Certified correlations of a spin-½ Heisenberg strip with four sites, one pentagon and two hexagons per cell

Each cell n ∈ ℤ has spins aₙ, bₙ, cₙ and dₙ of length ½ (ħ = 1), and

H = Σₙ [aₙ·cₙ + aₙ·dₙ + dₙ·cₙ₊₁ + 2 (bₙ·aₙ₊₁ + cₙ·bₙ₊₁) + bₙ·bₙ₊₁].

Bound the mean of O = aₙ·bₙ, averaged over n, in every ground state, and then other correlations.

Bounds are rounded outwards (lower ones down, upper ones up). Widths come from the printed bounds.

The spectrum of O runs from −0.75 to 0.25. A matrix-product state of bond dimension χ = 48 has energy at most U = −2.8537 per cell. A ground state of H is a trial state for H + tΣₙO, so if that operator's energy is at least L(t), then t⟨O⟩ ≥ L(t) − U.

For t = 2, that operator is the sum of the translates of

K = a₂·c₂ + a₂·d₂ + d₁·c₂ + 1.1 b₁·a₂ + 0.9 b₂·a₃ + 0.8 c₁·b₂ + 1.2 c₂·b₃ + 0.7 b₁·b₂ + 0.3 b₂·b₃ + 1.6 a₂·b₂ + 0.4 a₃·b₃.

The lowest sectors of K begin at −3.3354 for total spin ½, −3.228 for 3/2 and −2.556 for 5/2. So ⟨O⟩ ≥ (−3.336 + 2.8537)/2 ≥ −0.242.

Averaged over translations, any state's density matrix on the consecutive sites a₁, b₁, c₁, d₁, a₂, b₂, c₂, d₂, a₃, b₃, c₃ (written a₁…c₃) has equal marginals on its first and last seven spins. Minimizing the energy over all such matrices, at round values of t picked with hindsight from the optimization below, gives:

t | L(t) | ⟨O⟩
−10 | −4.879 | ≤ 0.203
−5 | −3.827 | ≤ 0.195
−2 | −3.335 | ≤ 0.241
1 | −3.106 | ≥ −0.253
2 | −3.156 | ≥ −0.152
5 | −4.762 | ≥ −0.382

With t optimized for each side, and shown rounded, the interval closes as follows. Each row rests on separate certificates, which are not printed. Widths are fractions of the operator's spectral range.

best cluster tried of each length, by L(0) | L(0) | best t (lower, upper) | ⟨O⟩ | width | time
b₁…d₂ | −3.945 | 3.73, −59 | −0.358 to 0.249 | 61% | 0.1 s
b₁…a₃ | −3.450 | 3.0, −12.3 | −0.274 to 0.233 | 51% | 0.1 s
b₁…b₃ | −3.146 | 2.03, −6.03 | −0.168 to 0.208 | 38% | 0.2 s
a₁…b₃ | −3.140 | 2.15, −5.56 | −0.152 to 0.197 | 35% | 0.6 s
a₁…c₃ | −3.137 | 2.204, −5.5 | −0.149 to 0.195 | 34% | 2 s

Without any U, a₁…c₃ allows −0.75 to 0.25; with U = −1.794 (χ = 1), −0.557 to 0.25; with U = −2.201 (χ = 2), −0.407 to 0.249; with U = −2.595 (χ = 4), −0.257 to 0.229; with U = −2.782 (χ = 8), −0.181 to 0.207.

The same method bounds other means. The last two columns, from the density matrix that gives L(0) and from the trial state, are uncertified.

operator | spectral range | proved on a₁…c₃ | width | at L(0) | trial state
aₙ·cₙ | 1 | −0.437 to 0.088 | 53% | −0.160 | −0.183
aₙ·dₙ | 1 | −0.695 to −0.109 | 59% | −0.482 | −0.386
bₙ·aₙ₊₁ | 1 | −0.687 to −0.186 | 50% | −0.476 | −0.448
bₙ·bₙ₊₁ | 1 | −0.303 to 0.086 | 39% | −0.107 | −0.106
aₙ·bₙ | 1 | −0.149 to 0.195 | 34% | 0.059 | 0.062
cₙ·dₙ | 1 | −0.187 to 0.239 | 43% | 0.098 | 0.108
bₙ·dₙ | 1 | −0.346 to 0.135 | 48% | −0.078 | −0.081
cₙ·aₙ₊₁ | 1 | −0.278 to 0.149 | 43% | −0.037 | −0.041
aₙ·aₙ₊₁ | 1 | −0.281 to 0.141 | 42% | −0.073 | −0.074

The signs of ⟨aₙ·cₙ⟩, ⟨bₙ·bₙ₊₁⟩, ⟨aₙ·bₙ⟩, ⟨cₙ·dₙ⟩, ⟨bₙ·dₙ⟩, ⟨cₙ·aₙ₊₁⟩ and ⟨aₙ·aₙ₊₁⟩ stay open.